Projector identities for a valence-bond solid on a graph of six sites and six bonds

H is a sum over bonds i–j of polynomials in x = Sᵢ·Sⱼ (ħ = 1). Enclose its lowest eigenvalue E₀ for
  (a) spins 3/2, 5/2, 1, 1, 5/2, 3/2, with 4x on 1–2, 5–6; 2x² + 8x on 2–3, 2–4, 3–5, 4–5
  (b) spins 1, 2, 1, 1, 2, 1, with x on 1–2, 5–6; x² + 4x on 2–3, 2–4, 3–5, 4–5
  (c) spins 1, 2, 1, 1, 2, 1, with x on 1–2, 5–6; x² + 3x on 2–3, 2–4, 3–5, 4–5
  (d) spins 1/2, 3/2, 1, 1, 3/2, 1/2, with 4x on 1–2, 5–6; 2x² + 7x on 2–3, 2–4, 3–5, 4–5

Bounds are rounded outwards (lower ones down, upper ones up). Percentages come from the rounded numbers as printed.

(a) On a bond of total spin S, x = [S(S+1) − sᵢ(sᵢ+1) − sⱼ(sⱼ+1)]/2, which gives each term's whole spectrum:
bonds | S | x | term
1–2, 5–6 | 1, 2, 3, 4 | −21/4, −13/4, −1/4, 15/4 | −21, −13, −1, 15
2–3, 2–4, 3–5, 4–5 | 3/2, 5/2, 7/2 | −7/2, −1, 5/2 | −7/2, −6, 65/2
The least values give E₀ ≥ 2·(−21) + 4·(−6) = −66.

Following Affleck, Kennedy, Lieb and Tasaki, split each spin s into 2s spins ½, put m singlets on each bond, and symmetrize each site. A bond then has S ≤ sᵢ + sⱼ − m. Expanding this state in coherent states shows that its ⟨x⟩ is (sᵢ + 1)(sⱼ + 1) times the mean of Ωᵢ·Ωⱼ for unit vectors with the weight Π(1 − Ωᵢ·Ωⱼ)ᵐ. On a bond in no loop, that mean is −m/(m + 2). On a loop of L single bonds it is (u + uᴸ⁻¹)/(1 + 3uᴸ), with u = −1/3. In the valence-bond state,
  1–2, 5–6: m = 3 and S ≤ 1, so x = −21/4 and the term is −21
  2–3, 2–4, 3–5, 4–5: m = 1 and S ≤ 5/2, so (2x + 7)(x + 1) = 2x² + 9x + 7 vanishes and the term is −7 − x, with ⟨x⟩ = 2·(7/2)·(−5/14) = −5/2
This gives ⟨H⟩ = 2·(−21) + 4·(−9/2) = −60.

Hence −66 ≤ E₀ ≤ −60, a gap of 25% of the combined range of the leftover multiples of x (24). Numerically (uncertified) E₀ ≈ −60.6590, so the lower bound has 89% of the slack.

(b) The spectra are
bonds | S | x | term
1–2, 5–6 | 1, 2, 3 | −3, −1, 2 | −3, −1, 2
2–3, 2–4, 3–5, 4–5 | 1, 2, 3 | −3, −1, 2 | −3, −3, 12
The least values give E₀ ≥ 2·(−3) + 4·(−3) = −18.

In the valence-bond state,
  1–2, 5–6: m = 2 and S ≤ 1, so x = −3 and the term is −3
  2–3, 2–4, 3–5, 4–5: m = 1 and S ≤ 2, so (x + 3)(x + 1) = x² + 4x + 3 vanishes and the term is −3
This gives ⟨H⟩ = 2·(−3) + 4·(−3) = −18. The bounds meet, so E₀ = −18.

(c) The spectra are
bonds | S | x | term
1–2, 5–6 | 1, 2, 3 | −3, −1, 2 | −3, −1, 2
2–3, 2–4, 3–5, 4–5 | 1, 2, 3 | −3, −1, 2 | 0, −2, 10
The least values give E₀ ≥ 2·(−3) + 4·(−2) = −14.

In the valence-bond state,
  1–2, 5–6: m = 2 and S ≤ 1, so x = −3 and the term is −3
  2–3, 2–4, 3–5, 4–5: m = 1 and S ≤ 2, so (x + 3)(x + 1) = x² + 4x + 3 vanishes and the term is −3 − x, with ⟨x⟩ = 2·3·(−5/14) = −15/7
This gives ⟨H⟩ = 2·(−3) + 4·(−6/7) = −66/7 ≤ −9.4285.

Hence −14 ≤ E₀ ≤ −9.4285, a gap of 23% of the combined range of the leftover multiples of x (20). Numerically E₀ ≈ −10.8049, so the lower bound has 70% of the slack.

(d) The spectra are
bonds | S | x | term
1–2, 5–6 | 1, 2 | −5/4, 3/4 | −5, 3
2–3, 2–4, 3–5, 4–5 | 1/2, 3/2, 5/2 | −5/2, −1, 3/2 | −5, −5, 15
The least values give E₀ ≥ 2·(−5) + 4·(−5) = −30.

In the valence-bond state,
  1–2, 5–6: m = 1 and S ≤ 1, so x = −5/4 and the term is −5
  2–3, 2–4, 3–5, 4–5: m = 1 and S ≤ 3/2, so (2x + 5)(x + 1) = 2x² + 7x + 5 vanishes and the term is −5
This gives ⟨H⟩ = 2·(−5) + 4·(−5) = −30. The bounds meet, so E₀ = −30.